Lowest level of a decomino with attractive walls

A · B ·
C D E F
G H · ·
I J · ·

In the union of these 10 unit squares, a particle has the energy ∫|∇ψ|² + ∮αψ², so that ∂ψ/∂n + αψ = 0 on the boundary. Here α = −0.5 on every wall. Bound the lowest eigenvalue λ, in the continuum. Also bound s = ∫ψ² over the walls with α = −0.5, for the normalized ground state.

Bounds are rounded outwards (lower ones down, upper ones up). Gaps and the bounds on s come from the printed numbers.

A constant ψ gives λ ≤ (−0.5×18)/10 = −9/10. Along a straight run of squares, the energy per unit probability is at least the lowest level of an interval with the same length and end coefficients.

direction | runs | length | α at the ends | level ≥
along x | A, B | 1 | −0.5, −0.5 | −1.090
along x | CDEF | 4 | −0.5, −0.5 | −0.360
along x | GH, IJ | 2 | −0.5, −0.5 | −0.596
along y | ACGI | 4 | −0.5, −0.5 | −0.360
along y | BE | 2 | −0.5, −0.5 | −0.596
along y | DHJ | 3 | −0.5, −0.5 | −0.436
along y | F | 1 | −0.5, −0.5 | −1.090

No square's two runs are cheaper than B's, so slicing gives λ ≥ −1.686.

From above, try a piecewise bilinear ψ with these corner values:

 7  7 15 15  ·
 4  4  7 10 18
 3  2  4 11 18
 2  2  2  ·  ·
 3  2  3  ·  ·

Summed over A to J, ∫|∇ψ|² = (54 + 276 + 16 + 76 + 172 + 340 + 4 + 16 + 4 + 4)/6 = 481/3 and ∫ψ² = (1116 + 5106 + 388 + 688 + 2386 + 7480 + 184 + 232 + 184 + 184)/36 = 4487/9. The integral of ψ² is 1505 where α = −0.5. So λ ≤ −10659/8974 ≤ −1.187.

Hersch's method gives each shared edge its own number p, and adds p∫ψ² over that edge to the energy on one side and −p∫ψ² on the other, which changes nothing in total. Each square then separates into intervals with these Robin coefficients at their ends (α at walls), and λ is at least the lowest square's level. The table gives each interval's two coefficients and its ground state, with rounded constants and coordinates measured within the square, and adds up the exact levels, each rounded down.

square | x ends: ground state | y ends: ground state | level ≥
A | (−0.5, −0.5): cosh(1.04x − 0.52) | (0.56, −0.5): sinh(0.464y + 1.2) | −1.090 − 0.216 = −1.306
B | (−0.5, −0.5): cosh(1.04x − 0.52) | (0.56, −0.5): sinh(0.464y + 1.2) | −1.090 − 0.216 = −1.306
C | (−0.5, −0.35): cosh(0.960(1−x) − 0.38) | (0.46, −0.56): cosh(0.608y + 0.99) | −0.922 − 0.370 = −1.292
D | (0.35, −0.97): cosh(1.09x + 0.33) | (0.77, −0.5): sinh(0.325y + 0.45) | −1.188 − 0.106 = −1.294
E | (0.97, −0.56): sinh(0.342x + 0.37) | (−0.5, −0.56): cosh(1.08y − 0.50) | −0.118 − 1.162 = −1.280
F | (0.56, −0.5): sinh(0.464x + 1.2) | (−0.5, −0.5): cosh(1.04y − 0.52) | −0.216 − 1.090 = −1.306
G | (−0.5, −0.26): cosh(0.911(1−x) − 0.29) | (0.08, −0.46): cosh(0.689y + 0.12) | −0.830 − 0.476 = −1.306
H | (0.26, −0.5): cosh(0.633x + 0.44) | (0.17, −0.77): cosh(0.949y + 0.18) | −0.402 − 0.902 = −1.304
I | (−0.5, −0.05): cosh(0.798(1−x) − 0.063) | (−0.5, −0.08): cosh(0.814(1−y) − 0.099) | −0.638 − 0.663 = −1.301
J | (0.05, −0.5): cosh(0.745x + 0.067) | (−0.5, −0.17): cosh(0.862(1−y) − 0.20) | −0.556 − 0.744 = −1.300

Hence λ ≥ −1.306, set by A, B, F and G. Subdividing tightens this. Each row below uses the optimal p on its grid for the lower bound, and Rayleigh–Ritz with piecewise biquadratic functions for the upper one. Graded parts grow as 1:3:5:… from both ends.

parts per side | numbers p | functions | lower | upper | gap/(−upper) | time
1 | 11 | 59 | −1.301 | −1.281 | 1.6% | 8 ms
2 equal | 62 | 197 | −1.2913 | −1.2835 | 0.61% | 20 ms
4 graded | 284 | 713 | −1.2869 | −1.2845 | 0.19% | 30 ms
8 graded | 1208 | 2705 | −1.28536 | −1.28475 | 0.047% | 0.1 s
16 graded | 4976 | 10529 | −1.28494 | −1.28478 | 0.012% | 0.3 s

If α = −0.5 is changed to β, the old ground state shows that the new level is at most −1.28478 + (β + 0.5)s.

β | lower | upper | hence
−0.75 | −2.2266 | −2.2261 | s ≤ 3.77
−0.55 | −1.4587 | −1.4583 | s ≤ 3.48
−0.45 | −1.1191 | −1.1188 | s ≥ 3.31
−0.25 | −0.53793 | −0.53784 | s ≥ 2.98

The best biquadratic trial state has s = 3.40, with 19.9% along the right of F, 19.1% along the bottom of EF, 14.6% along the top of B, 14.5% along the top of F and 31.9% along the other eight.